When does the well e^(−r) + 4e^(−6r) first bind in the s wave? Pointwise and averaged bounds

Take H = −∇² − g v(r) (ħ = 1, mass ½) in the continuum in three dimensions, with v(r) = e^(−r) + 4e^(−6r). Bound states with ℓ = 0 appear at g = g₁, g₂, …. Write the radial function at zero energy as f/r, and bound g₁ by iterating from f₀ = 1 − e^(−2r). Compare the start 1 − e^(−3r), and the case of v multiplied by e^(−r).

Bounds are rounded outwards (lower ones down, upper ones up), and Temple's parameter ρ is rounded down. Errors and gaps come from the printed numbers.

Let h = Gf be the bounded solution of −h″ = v f with h(0) = 0. G has a positive kernel and eigenvalues 1/gⱼ, so g₁ lies between the extremes of f/Gf for any positive f (Collatz–Wielandt). Put fₙ₊₁ = Gfₙ.

v f₀ = e^(−r) − e^(−3r) + 4e^(−6r) − 4e^(−8r)
f₁ = 15/16 − e^(−r) + e^(−3r)/9 − e^(−6r)/9 + e^(−8r)/16
f₀/f₁ has its minimum 1/(15/16) = 16/15 ≈ 1.0667 at r = ∞, and has its maximum, from the slopes, 2/(5/6) = 12/5 = 2.4 at r = 0. Indeed f₀ − (16/15)f₁ = z(1 − z)(144 + 9z − 7z² − 7z³ − 7z⁴ + 9z⁵ + 9z⁶)/135 ≥ 0, with z = e^(−r).
v f₁ = 15e^(−r)/16 − e^(−2r) + e^(−4r)/9 + 15e^(−6r)/4 − 37e^(−7r)/9 + 73e^(−9r)/144 − 4e^(−12r)/9 + e^(−14r)/4
f₂ = 411025/571536 − 15e^(−r)/16 + e^(−2r)/4 − e^(−4r)/144 − 5e^(−6r)/48 + 37e^(−7r)/441 − 73e^(−9r)/11664 + e^(−12r)/324 − e^(−14r)/784
f₁/f₂ has its minimum (15/16)/(411025/571536) = 107163/82205 ≈ 1.3036 at r = ∞, and has its maximum, from the slopes, (5/6)/(175/324) = 54/35 ≈ 1.5429 at r = 0. Then f₃ and f₄ are found in the same way, but not written out.

G is symmetric, so aᵢ₊ⱼ = ∫₀^∞ v fᵢ fⱼ dr depends only on i + j, and each aₖ/aₖ₊₁ is a Rayleigh quotient above g₁.
a₀ = 1 − 2/3 + 1/5 + 2/3 − 1 + 2/5 = 3/5 = 0.6
a₁ = 166525/399168 ≈ 0.4171802, a₀/a₁ = 1197504/832625 ≈ 1.438227
a₂ ≈ 0.30038848, a₁/a₂ ≈ 1.388802
a₃ ≈ 0.21795749, a₂/a₃ ≈ 1.378198
a₄ ≈ 0.15840915, a₃/a₄ ≈ 1.375915

Temple's inequality needs a number ρ ≤ g₂. Here Tr G = ∫ r v dr = 10/9 ≈ 1.1111, so g₁ ≤ a₁/a₂ ≤ 1.389 gives g₂ ≥ 1/(10/9 − 1/1.389) ≥ 2.55. With ρ = 2.55, g₁ ≥ (ρaₖ₊₁ − aₖ)/(ρaₖ₊₂ − aₖ₊₁) if the numerator is positive, and k = 0 gives about 0.463810/0.348810. The row for fₙ gives the extremes of fₙ₋₁/fₙ, and then Temple's lower and Rayleigh's upper bound from the unrounded moments up to a₂ₙ, each pair with its relative gap.

iterate | least ratio | greatest | gap/g₁ | Temple | Rayleigh | gap/g₁
f₁ | 1.06 | 2.40 | 97% | 1.329 | 1.389 | 4.4%
f₂ | 1.303 | 1.55 | 18% | 1.3732 | 1.37592 | 0.20%
f₃ | 1.359 | 1.410 | 3.7% | 1.375190 | 1.375316 | 0.0092%
f₄ | 1.3717 | 1.3825 | 0.79% | 1.3752812 | 1.3752872 | 0.00044%

A validated node count gives 1.37528572 < g₁ < 1.37528573, and g₂ ≈ 6.348. Measured from the middle of that interval, the last step divided the least ratio's error by 4.5 and Rayleigh's by 21. Knowing g₂ ≥ 6.34 would raise Temple's bound at f₂ to 1.3752820, and cut its error from 0.15% to 0.00027%.

Starting instead from f₀ = 1 − e^(−3r):
v f₀ = e^(−r) − e^(−4r) + 4e^(−6r) − 4e^(−9r)
f₁ = 1295/1296 − e^(−r) + e^(−4r)/16 − e^(−6r)/9 + 4e^(−9r)/81
f₀/f₁ has its minimum 1/(1295/1296) = 1296/1295 ≈ 1.0008 at r = ∞, and has its maximum, from the slopes, 3/(35/36) = 108/35 ≈ 3.0857 at r = 0. Indeed f₀ − (1296/1295)f₁ = z(1 − z)(1296 + 1296z + z² − 80z³ − 80z⁴ + 64z⁵ + 64z⁶ + 64z⁷)/1295 ≥ 0, with z = e^(−r).
v f₁ = 1295e^(−r)/1296 − e^(−2r) + e^(−5r)/16 + 1295e^(−6r)/324 − 37e^(−7r)/9 + 97e^(−10r)/324 − 4e^(−12r)/9 + 16e^(−15r)/81
f₂ = 232079/297675 − 1295e^(−r)/1296 + e^(−2r)/4 − e^(−5r)/400 − 1295e^(−6r)/11664 + 37e^(−7r)/441 − 97e^(−10r)/32400 + e^(−12r)/324 − 16e^(−15r)/18225
f₁/f₂ has its minimum (1295/1296)/(232079/297675) = 4759125/3713264 ≈ 1.2817 at r = ∞, and has its maximum, from the slopes, (35/36)/(3383/5670) = 11025/6766 ≈ 1.6295 at r = 0.
a₀ = 1 − 1/2 + 2/3 + 1/7 − 8/9 + 1/3 = 95/126 ≈ 0.7539683
a₁ = 21299183/42456960 ≈ 0.5016653, a₀/a₁ = 32011200/21299183 ≈ 1.502931
a₂ ≈ 0.3578184, a₁/a₂ ≈ 1.402011
So a₁/a₂ gives g₁ ≤ 1.403, an error of 2.0% instead of 1.0%, and f₁/f₂ lies between 1.281 and 1.63, a gap of 25% instead of 18%.

For v multiplied by e^(−r), from f₀ = 1 − e^(−2r):
v f₀ = e^(−2r) − e^(−4r) + 4e^(−7r) − 4e^(−9r)
f₁ = 13955/63504 − e^(−2r)/4 + e^(−4r)/16 − 4e^(−7r)/49 + 4e^(−9r)/81
f₀/f₁ has its minimum 1/(13955/63504) = 63504/13955 ≈ 4.5506 at r = ∞, and has its maximum, from the slopes, 2/(95/252) = 504/95 ≈ 5.3053 at r = 0. Then f₂ is found in the same way, but not written out.
a₀ = 1/2 − 1/2 + 1/6 + 4/7 − 8/9 + 4/11 = 295/1386 ≈ 0.2128427
a₁ ≈ 0.045405368, a₀/a₁ ≈ 4.687611
a₂ ≈ 0.0096902598, a₁/a₂ ≈ 4.685671
a₃ ≈ 0.0020682514, a₂/a₃ ≈ 4.685243
a₄ ≈ 0.00044144883, a₃/a₄ ≈ 4.685144
Tr G = 65/196 ≈ 0.33163 and g₁ ≤ a₁/a₂ ≤ 4.686 allow ρ = 8.45. Temple's quotient at f₂ is about 0.007786464/0.001661991, so the moments give 4.685021 ≤ g₁ ≤ 4.685145, while f₁/f₂ lies between 4.654 and 4.747. These gaps are 0.0026% and 2.0% of the node count's g₁ ≈ 4.6851.